Quenched free energy of a disordered frustrated Ising chain

Ising spins ± sit on an infinite chain. A step adds a spin, with weight x if it equals the last one, times y if it differs from the one before that. Steps are independently of type A with x = 1 or B with x = 6, with probabilities 3/4 and 1/4, and y = 2 throughout. Bound γ = lim ⟨ln Z⟩/N = −βf per step.

Bounds are rounded outwards (lower ones down, upper ones up), as are the least and greatest ratios below. Gaps come from the printed numbers.

The state is the last two spins, equal or not. From the old state (row) to the new (column), the transfer matrices are A = [1 2; 2 1] and B = [6 2; 12 1].

By Jensen, averaging Z itself bounds γ from above: (3/4)A + (1/4)B = [9 8; 18 4]/4 has the characteristic polynomial 4λ² − 13λ − 27 and top eigenvalue (13 + √601)/8 ≈ 4.6894, so γ ≤ 1.5454. Multiplying each type's matrix by some c > 0 only adds ⟨ln c⟩ to γ, but can improve this annealed bound (Morita). Annealing shifts the types' frequencies to 0.499 and 0.501, and c = (3, 1) counters that. It gives [15 20; 30 10]/4, with eigenvalue (25 + 5√97)/8 ≈ 9.2805, and subtracting (3/4) ln 3 leaves γ ≤ 1.4040. Such weights on runs of 2, 3 and 4 steps give 1.402673, 1.4026211 and 1.4026162. From below, ln Z is convex in the entries' logarithms, so each entry may be replaced by its geometric mean: [1.5651 2; 3.1302 1] has eigenvalue 3.8005, and γ ≥ 1.3351.

End the product of matrices with the column e = (1, 1), which doesn't change γ. A step M after the k steps W multiplies Z by a weighted mean of the ratios of WMe's components to We's, whatever came earlier. So the mean logarithms of the least and greatest ratio bound γ.
k = 0: Ae = (3, 3): 3; Be = (8, 13): 8 to 13. So (3/4) ln 3 + (1/4) ln 8 ≤ γ ≤ (3/4) ln 3 + (1/4) ln 13, or 1.343 ≤ γ ≤ 1.466.
k = 1: AAe = (9, 9): 3; ABe = (34, 29): 29/3 to 34/3; BAe = (24, 39): 3; BBe = (74, 109): 109/13 to 37/4. So (3/4) ln 3 + (3/16) ln(29/3) + (1/16) ln(109/13) ≤ γ ≤ (3/4) ln 3 + (3/16) ln(34/3) + (1/16) ln(37/4), or 1.382 ≤ γ ≤ 1.419.
k = 2: AAAe = (27, 27): 3; AABe = (92, 97): 92/9 to 97/9; ABAe = (102, 87): 3; ABBe = (292, 257): 146/17 to 257/29; BAAe = (72, 117): 3; BABe = (262, 437): 131/12 to 437/39; BBAe = (222, 327): 3; BBBe = (662, 997): 331/37 to 997/109. So 1.397 ≤ γ ≤ 1.409.
k = 3: AAAAe = (81, 81): 3; AAABe = (286, 281): 281/27 to 286/27; AABAe = (276, 291): 3; AABBe = (806, 841): 841/97 to 403/46; ABAAe = (306, 261): 3; ABABe = (1136, 961): 961/87 to 568/51; ABBAe = (876, 771): 3; ABBBe = (2656, 2321): 9.031 to 664/73; BAAAe = (216, 351): 3; BAABe = (746, 1201): 10.264 to 373/36; BABAe = (786, 1311): 3; BABBe = (2266, 3761): 8.606 to 8.649; BBAAe = (666, 981): 3; BBABe = (2446, 3581): 10.951 to 11.019; BBBAe = (1986, 2991): 3; BBBBe = (5966, 8941): 8.967 to 9.013. The unrounded ratios give 1.4009 ≤ γ ≤ 1.4040.

Gaps are relative to the plain annealed bound's excess over the last row's midpoint, 0.143.
k | sequences | γ ≥ | γ ≤ | gap | time
3 | 16 | 1.4009 | 1.4040 | 2.2% | <0.01 s
4 | 32 | 1.40221 | 1.40312 | 0.64% | <0.01 s
5 | 64 | 1.40246 | 1.40274 | 0.20% | <0.01 s
6 | 128 | 1.402581 | 1.402659 | 0.055% | <0.01 s
7 | 256 | 1.402603 | 1.402626 | 0.016% | <0.01 s
8 | 512 | 1.4026127 | 1.4026194 | 0.0047% | <0.01 s
10 | 2,048 | 1.40261544 | 1.40261602 | 0.00041% | 0.01 s

The periodic chain AABA = [106 170; 110 181] grows at 1.4134 per step, above γ. Long pure stretches, with eigenvalues 3 and 9, give 1.3733, below γ.